Is there a gap in a qubit chain with the moves 001 ↔ 011 and 010 ↔ 101 ↔ 110?

Each site of an infinite chain has the states |0⟩, |1⟩, and H = Σhᵢ, where hᵢ acts on 3 consecutive sites as P₁ + P₂ + P₃, with orthogonal projectors on
P₁: 2|001⟩ − 3|011⟩
P₂: 2|010⟩ − |101⟩ − |110⟩
P₃: |100⟩
Bound Δ, the infimum of the positive spectrum over all finite defects and domain walls between zero-energy states.

All bounds are rounded outwards (lower ones down, upper ones up). The percentage width comes from the printed bounds, as does the percentage after “at least”, which is rounded down.

Up to period 3, the repeating patterns on which no term acts are 0 and 1.

Upper bounds. H maps a finite defect in such patterns only to other shapes and positions of it, and any positive level among these is at least Δ (z is the Bloch phase per step, tried at ±1). A search of hundreds of defects for low levels gave this example:
- …000 111… only hops, in steps of 1. On it 13H = 13 − 6z − 6z⁻¹. At z = 1 this is 1/13.

On 4 sites, h₁+h₂ splits the strings on which it acts into connected classes:
0001 0011 0111: [[4,−6,0], [−6,13,−6], [0,−6,9]]/13, eigenvalues 0, 7/13, 19/13
the 10 strings connected to 0010: eigenvalues 0, 0.0245, 0.118, 0.376, 0.875, …
1000: 1

On 5 sites, h₁+h₂+h₃ has these classes:
00001 00011 00111 01111: [[4,−6,0,0], [−6,13,−6,0], [0,−6,13,−6], [0,0,−6,9]]/13, characteristic polynomial x(x − 1)(169x² − 338x + 97), eigenvalues 0, (13 − 6√2)/13, 1, (13 + 6√2)/13
the 25 strings connected to 00010: eigenvalues 0.0123, 0.0482, 0.0957, 0.182, …
10000: 1

A short certificate, checked exactly, is M = 0.35{h₁,h₂} + 0.35{h₂,h₃} + 0.2{h₃,h₄} + 0.1{h₄,h₅} + 0.5{h₁,h₃} + 0.4{h₂,h₄} + 0.1{h₃,h₅} + 0.6{h₁,h₄} + 0.4{h₂,h₅} + {h₁,h₅} + ΣᵢΣ_P aᵢ(P) Pᵢ ≥ 0, where h = ΣP:
projector | a₁, a₂, a₃, a₄, a₅ | 1 − Σa
P₁ | 0.16, 0.32, 0.25, 0.15, 0.05 | 0.07
P₂ | −0.2, 0, 0.4, 0.4, 0.33 | 0.07
P₃ | 0.2, 0.2, 0.2, 0.2, 0.13 | 0.07
The anticommutators have total weight 1 at each distance up to 4, as in H², and farther terms commute and have products ≥ 0. So the translates of M add up to at most H² − 0.07H, and Δ ≥ 0.07.

Lower bounds. Let εₘ be the least nonzero level of m consecutive terms with open ends. Terms more than 2 apart commute, so their products are ≥ 0, and ‖h‖ ≤ 1. Squaring the block and adding its translates, as Knabe did, then gives Δ ≥ (mεₘ − 2²)/(m − 2), which no length below makes positive. More flexibly, a semidefinite program makes Σᵢⱼhᵢhⱼ/(m − |i − j|) − γΣhᵢ/m + Y⊗1 − 1⊗Y ≥ 0 on the block, where Y acts on the excited states of m − 1 terms, within each class of strings that they connect. Over all translates Y cancels and only distant products are missing, so H² ≥ γH and Δ ≥ γ.
m | largest matrix | εₘ ≥ | in the class of | unknowns in Y | γ | seconds
3 | 25 | 0.0122 | 00010 | 49 | fails (≈ −0.55) | 0.02
4 | 56 | 0.0144 | 000010 | 332 | 0.0769230 | 0.05
5 | 119 | 0.0148 | 0000010 | – | not run | <0.01
6 | 246 | 0.0149 | 00000010 | – | not run | 0.03

What mattered at m = 4. Each version of that inequality is limited by a worst block state (uncertified), whose products at distance 0, 1, … add up to about the best γ, in units of its energy. With Y = 0 it has 9, 32, 35, 24% of its energy on successive terms, whereas Y forces equal shares.
version | % of its energy in the leading parts of h | products by distance | γ
Y = 0 | P₂: 68, P₃: 27, P₁: 5 | 1.000, −0.690, −0.883, 0.076 | none
no products beyond distance 2 | P₁: 100 | 1.0000, −0.9231, ≈0 | 0.0769230
full | P₁: 100 | 1.0000, −0.9231, ≈0, ≈0 | 0.0769230

So 0.0769230 ≤ Δ ≤ 1/13, a width of under 0.001% of the upper bound. The level ε₆ ≤ 0.0150, with <1, 1, 8, 25, 36, 30% of its energy on successive terms, lies at least 80% below Δ: the ends put it inside the bulk gap.